Is the CCSD density matrix that of any state? Hydroxyallene (H₂CCCHOH) with C1–C2 at 2.2 Å, (8e, 8o)

The model geometry is Cs, with these bond lengths in Å: C1–C2 1.30; C2–C3 1.30; C3–O 1.37; C1–H1, C1–H2 1.08; C3–H3 1.08; O–H4 0.96. Angles: C1–C2–C3 180°, O–C3–C2 126°, H3–C3–C2 122°, H4–O–C3 110°, H1–C1–C2 122°. Dihedrals: O–C3–C1–H1 90°, H4–O–C3–C2 0°, H3–C3–C1–H1 −90°. From there C1–C2 is set to 2.2 Å, the pieces moving rigidly. H is the Coulomb Hamiltonian of 8 electrons in the 8 natural orbitals of a ¹A′ CASSCF/6-31G solution, with 11 inner orbitals (9 a′, 2 a″) kept full. This finite model is defined by its integrals in double precision, and its lower bounds say nothing about the continuum.

Orbitals (Cs labels; main atomic weights):
1 (a′): σ(O–H4); O 2p 65%, H4 1s 30%
2 (a″): π(C2–C3); C2 2p 53%, C3 2p 43%
3 (a′): σ(C1–C2); C1 2p 34%, C2 2p 31%, C2 2s 25%
4 (a′): π(C1–C2); C1 2p 52%, C2 2p 44%
5 (a′): π*(C1–C2); C2 2p 49%, C1 2p 47%
6 (a′): σ*(C1–C2); C1 2p 40%, C2 2s 22%, C2 2p 19%
7 (a″): π*(C2–C3); C3 2p 49%, C2 2p 47%
8 (a′): σ*(O–H4); H4 1s 60%, O 2p 24%

The determinant Φ with occupations |22220000⟩ lies at −190.3060 hartree. E is H's lowest singlet eigenvalue, in millihartree (mEh) from there, and −E will be called the correlation energy. Which positivity conditions do the CCSD moments break, and does that take the CCSD energy below E?

Energy bounds are rounded outwards (lower ones down, upper ones up), and the Hartree–Fock, MP2, CCSD and CCSD(T) energies towards E. The bounds' gaps, and the percentages that follow, come from the printed numbers.

⟨H⟩ is linear in the one- and two-electron density matrices (the moments), so its minimum under conditions that every state obeys is a lower bound, here certified in interval arithmetic. The minimizing moments are called the optimum. With annihilators a, occupations n = a†a and their total N, ⟨B†B⟩ ≥ 0 for any linear combination B of monomials aa (D), a†a† (Q) or a†a (G). For aaa (T1) or a†aa (T2), the three-electron terms cancel in ⟨B†B + BB†⟩ ≥ 0. The moments are spin-invariant, and obey the sum rules ⟨X(N − 8)⟩ = ⟨XS_z⟩ = 0 for X = 1 or a†a.

Full CI (924 ¹A′ functions) gives a state Ψ with the leading weights |22220000⟩ 0.615, |22202000⟩ 0.189, |22111100⟩ 0.063, |22020200⟩ 0.033, |20220020⟩ 0.027, |22002200⟩ 0.021. Ψ proves E ≤ −238.670 and is numerically exact, so a lower bound's gap to that is its own slack. MP2, CCSD (iterated from the CISD amplitudes) and CCSD(T) are floating-point values for the same H, on the restricted Hartree–Fock solution that Φ relaxes to. Its HOMO–LUMO gap is 0.32 hartree. In mEh from Φ, it lies at −21.254, MP2 at −121.160, CCSD at −227.018 and CCSD(T) at −260.746.

The CCSD moments are symmetrized matrix elements between its left (Λ) and right states. They obey the sum rules and give its energy, but since the two states differ, squares need not be positive. Like the optima, they are uncertified. In this selection, n with no arrow counts both spins, and S is an orbital's spin.
rounded mean of | Ψ | CCSD | DQG+T1+T2 | DQG
n₁ | 1.979 | 1.979 | 1.979 | 1.978
n₂ | 1.892 | 1.889 | 1.891 | 1.871
n₃ | 1.801 | 1.812 | 1.799 | 1.808
n₄ | 1.465 | 1.469 | 1.475 | 1.469
n₅ | 0.531 | 0.532 | 0.521 | 0.508
n₆ | 0.203 | 0.186 | 0.205 | 0.223
n₇ | 0.108 | 0.111 | 0.109 | 0.121
n₈ | 0.021 | 0.021 | 0.021 | 0.022
a†₅↑a†₅↓a₄↓a₄↑ | −0.393 | −0.392 | −0.390 | −0.389
a†₆↑a†₆↓a₃↓a₃↑ | −0.221 | −0.212 | −0.222 | −0.231
a†₇↑a†₇↓a₂↓a₂↑ | −0.197 | −0.197 | −0.196 | −0.220
S₅·S₆ | −0.049 | −0.064 | −0.050 | −0.048
S₃·S₄ | −0.049 | −0.064 | −0.050 | −0.056

An eigenvalue is the least value of a condition's mean square over B with coefficients of norm 1. For the CCSD moments:
condition | eigenvalue | its operator B
D | −0.036 | 0.55 a₅↓a₅↑ − 0.45 a₅↓a₄↑ + 0.45 a₅↑a₄↓ + 0.38 a₄↓a₄↑ − 0.35 a₆↓a₆↑ + …
Q | −0.033 | 0.59 a†₄↑a†₄↓ + 0.43 a†₄↑a†₅↓ − 0.43 a†₄↓a†₅↑ + 0.41 a†₅↑a†₅↓ − 0.30 a†₃↑a†₃↓ + …
G | −0.062 | 0.48 a†₃↑a₆↑ + 0.48 a†₃↓a₆↓ − 0.42 a†₄↑a₅↑ − 0.42 a†₄↓a₅↓ − 0.21 a†₅↑a₄↑ + …
T1 | −0.042 | 0.51 a₅↑a₄↓a₃↑ − 0.45 a₅↓a₄↑a₃↑ + 0.36 a₆↑a₄↓a₄↑ + 0.32 a₄↓a₄↑a₃↑ − 0.29 a₆↑a₃↓a₃↑ + …
T2 | −0.066 | 0.39 n₅↑a₄↑ − 0.39 a†₄↓a₅↓a₅↑ + 0.36 n₅↓a₄↑ − 0.25 n₄↓a₄↑ − 0.18 a†₄↓a₆↓a₃↑ + …

CCSD violates D, for example on orbitals 3 [σ(C1–C2)] and 6 [σ*(C1–C2)]. Take B₁ = a₃↓a₃↑ and B₂ = a₆↓a₆↑.
rounded mean of | Ψ | CCSD
B₁†B₁ = n₃↑n₃↓ | 0.860 | 0.856
B₂†B₂ = n₆↑n₆↓ | 0.061 | 0.042
B₁†B₂ = a†₃↑a†₃↓a₆↓a₆↑ | −0.221 | −0.212
In the last column the cross term's size exceeds the Cauchy–Schwarz limit √(0.856×0.042) = 0.190. For B = B₁ + 4B₂, ⟨B†B⟩ = 0.856 + 16×0.042 − 8×0.212 = −0.168, against 0.068 in Ψ.

CCSD violates Q, for example on orbitals 3 [σ(C1–C2)] and 6 [σ*(C1–C2)]. Take B₁ = a†₆↑a†₆↓ and B₂ = a†₃↑a†₃↓.
rounded mean of | Ψ | CCSD
B₁†B₁ = (1−n₆↑)(1−n₆↓) = 1 − n₆↑ − n₆↓ + n₆↑n₆↓ | 0.858 | 0.856
B₂†B₂ = (1−n₃↑)(1−n₃↓) = 1 − n₃↑ − n₃↓ + n₃↑n₃↓ | 0.059 | 0.043
B₁†B₂ = a₆↓a₆↑a†₃↑a†₃↓ = a†₃↑a†₃↓a₆↓a₆↑ | −0.221 | −0.212
In the last column the cross term's size exceeds the Cauchy–Schwarz limit √(0.856×0.043) = 0.192. For B = B₁ + 4B₂, ⟨B†B⟩ = 0.856 + 16×0.043 − 8×0.212 = −0.152, against 0.034 in Ψ.

CCSD violates G, for example on orbitals 3 [σ(C1–C2)], 4 [π(C1–C2)], 5 [π*(C1–C2)] and 6 [σ*(C1–C2)]. Take B₁ = a†₅↓a₃↓ and B₂ = a†₄↑a₆↑.
rounded mean of | Ψ | CCSD
B₁†B₁ = n₃↓(1−n₅↓) = n₃↓ − n₃↓n₅↓ | 0.680 | 0.667
B₂†B₂ = (1−n₄↑)n₆↑ = n₆↑ − n₄↑n₆↑ | 0.047 | 0.026
B₁†B₂ = a†₃↓a₅↓a†₄↑a₆↑ = a†₃↓a†₄↑a₆↑a₅↓ | −0.136 | −0.155
In the last column the cross term's size exceeds the Cauchy–Schwarz limit √(0.667×0.026) = 0.132. For B = B₁ + 4B₂, ⟨B†B⟩ = 0.667 + 16×0.026 − 8×0.155 = −0.157, against 0.344 in Ψ.

CCSD violates T1, for example on orbitals 4 [π(C1–C2)], 5 [π*(C1–C2)] and 7 [π*(C2–C3)]. Take B₁ = a₇↑a₅↓a₅↑, B₂ = a₇↑a₅↓a₄↑ and B₃ = a₇↑a₅↑a₄↓ (braces are anticommutators).
rounded mean of | Ψ | CCSD
{B₁†, B₁} = n₅↑n₅↓n₇↑ + (1−n₅↑)(1−n₅↓)(1−n₇↑) = 1 − n₅↑ − n₅↓ − n₇↑ + n₅↑n₅↓ + n₅↑n₇↑ + n₅↓n₇↑ | 0.673 | 0.630
{B₂†, B₂} = n₄↑n₅↓n₇↑ + (1−n₄↑)(1−n₅↓)(1−n₇↑) | 0.019 | 0.017
{B₃†, B₃} = n₄↓n₅↑n₇↑ + (1−n₄↓)(1−n₅↑)(1−n₇↑) | 0.018 | 0.015
{B₁†, B₂} = [n₅↓n₇↑ − (1−n₅↓)(1−n₇↑)]a†₅↑a₄↑ = −(1 − n₅↓ − n₇↑)a†₅↑a₄↑ | −0.004 | −0.074
{B₁†, B₃} = −[n₅↑n₇↑ − (1−n₅↑)(1−n₇↑)]a†₅↓a₄↓ = (1 − n₅↑ − n₇↑)a†₅↓a₄↓ | 0.005 | 0.074
{B₂†, B₃} = [n₇↑ + (1−n₇↑)]a†₄↑a†₅↓a₅↑a₄↓ = a†₄↑a†₅↓a₅↑a₄↓ | 0.007 | 0.017
For B = B₁ + 3B₂ − 3B₃, the last column gives ⟨B†B + BB†⟩ = 0.630 + 9×0.017 + 9×0.015 − 6×0.074 − 6×0.074 − 18×0.017 = −0.276, against 0.826 in Ψ.

CCSD violates T2, for example on orbitals 2 [π(C2–C3)], 4 [π(C1–C2)] and 5 [π*(C1–C2)]. Take B₁ = a†₂↓a₅↓a₅↑, B₂ = a†₂↓a₅↑a₄↓ and B₃ = a†₂↓a₅↓a₄↑.
rounded mean of | Ψ | CCSD
{B₁†, B₁} = (1−n₂↓)n₅↑n₅↓ + n₂↓(1−n₅↑)(1−n₅↓) = n₂↓ − n₂↓n₅↑ − n₂↓n₅↓ + n₅↑n₅↓ | 0.673 | 0.630
{B₂†, B₂} = (1−n₂↓)n₄↓n₅↑ + n₂↓(1−n₄↓)(1−n₅↑) | 0.019 | 0.017
{B₃†, B₃} = (1−n₂↓)n₄↑n₅↓ + n₂↓(1−n₄↑)(1−n₅↓) | 0.018 | 0.015
{B₁†, B₂} = −[(1−n₂↓)n₅↑ − n₂↓(1−n₅↑)]a†₅↓a₄↓ = (n₂↓ − n₅↑)a†₅↓a₄↓ | 0.005 | 0.074
{B₁†, B₃} = [(1−n₂↓)n₅↓ − n₂↓(1−n₅↓)]a†₅↑a₄↑ = −(n₂↓ − n₅↓)a†₅↑a₄↑ | −0.005 | −0.074
{B₂†, B₃} = [(1−n₂↓) + n₂↓]a†₄↓a†₅↑a₅↓a₄↑ = a†₄↓a†₅↑a₅↓a₄↑ | 0.007 | 0.017
For B = B₁ − 3B₂ + 3B₃, the last column gives ⟨B†B + BB†⟩ = 0.630 + 9×0.017 + 9×0.015 − 6×0.074 − 6×0.074 − 18×0.017 = −0.276, against 0.820 in Ψ.

The lower bounds L are:
conditions | L | gap over −E | seconds
DQ | −1367.933 | 473% | 0.1
DQG | −253.283 | 6.1% | 0.2
DQG+T1 | −242.915 | 1.8% | 0.5
DQG+T1+T2 | −239.650 | 0.41% | 3.9
Each comes with an identity ⟨H⟩ − L = a sum of squares, which holds for any moments that obey the sum rules. Split by condition, the certificates found give, in mEh:
certificate | moments | D | Q | G | T1 | T2 | rounding | ⟨H⟩ − L
DQ | Ψ | 535.750 | 593.511 | – | – | – | 0.002 | 1129.263
DQ | CCSD | 534.226 | 606.688 | – | – | – | 0.001 | 1140.915
DQG | Ψ | 1.842 | 2.875 | 9.894 | – | – | 0.002 | 14.613
DQG | CCSD | 1.648 | 3.637 | 20.981 | – | – | −0.001 | 26.265
DQG+T1 | Ψ | 0.582 | 0.598 | 1.794 | 1.268 | – | 0.003 | 4.245
DQG+T1 | CCSD | −0.845 | 0.548 | 11.591 | 4.602 | – | 0.001 | 15.897
DQG+T1+T2 | Ψ | 0.033 | 0.059 | 0.346 | 0.033 | 0.509 | 0.000 | 0.980
DQG+T1+T2 | CCSD | 0.169 | 0.619 | 6.275 | 0.284 | 5.285 | 0.000 | 12.632

CCSD is at least 11.652 mEh above E (about 4.9% of −E), although no state has its moments. DQG already shows that CCSD(T) is below E, and DQG+T1+T2 puts it at least 21.096 mEh below (about 8.8% of −E). MP2 is at least 117.510 mEh above E (about 49% of −E).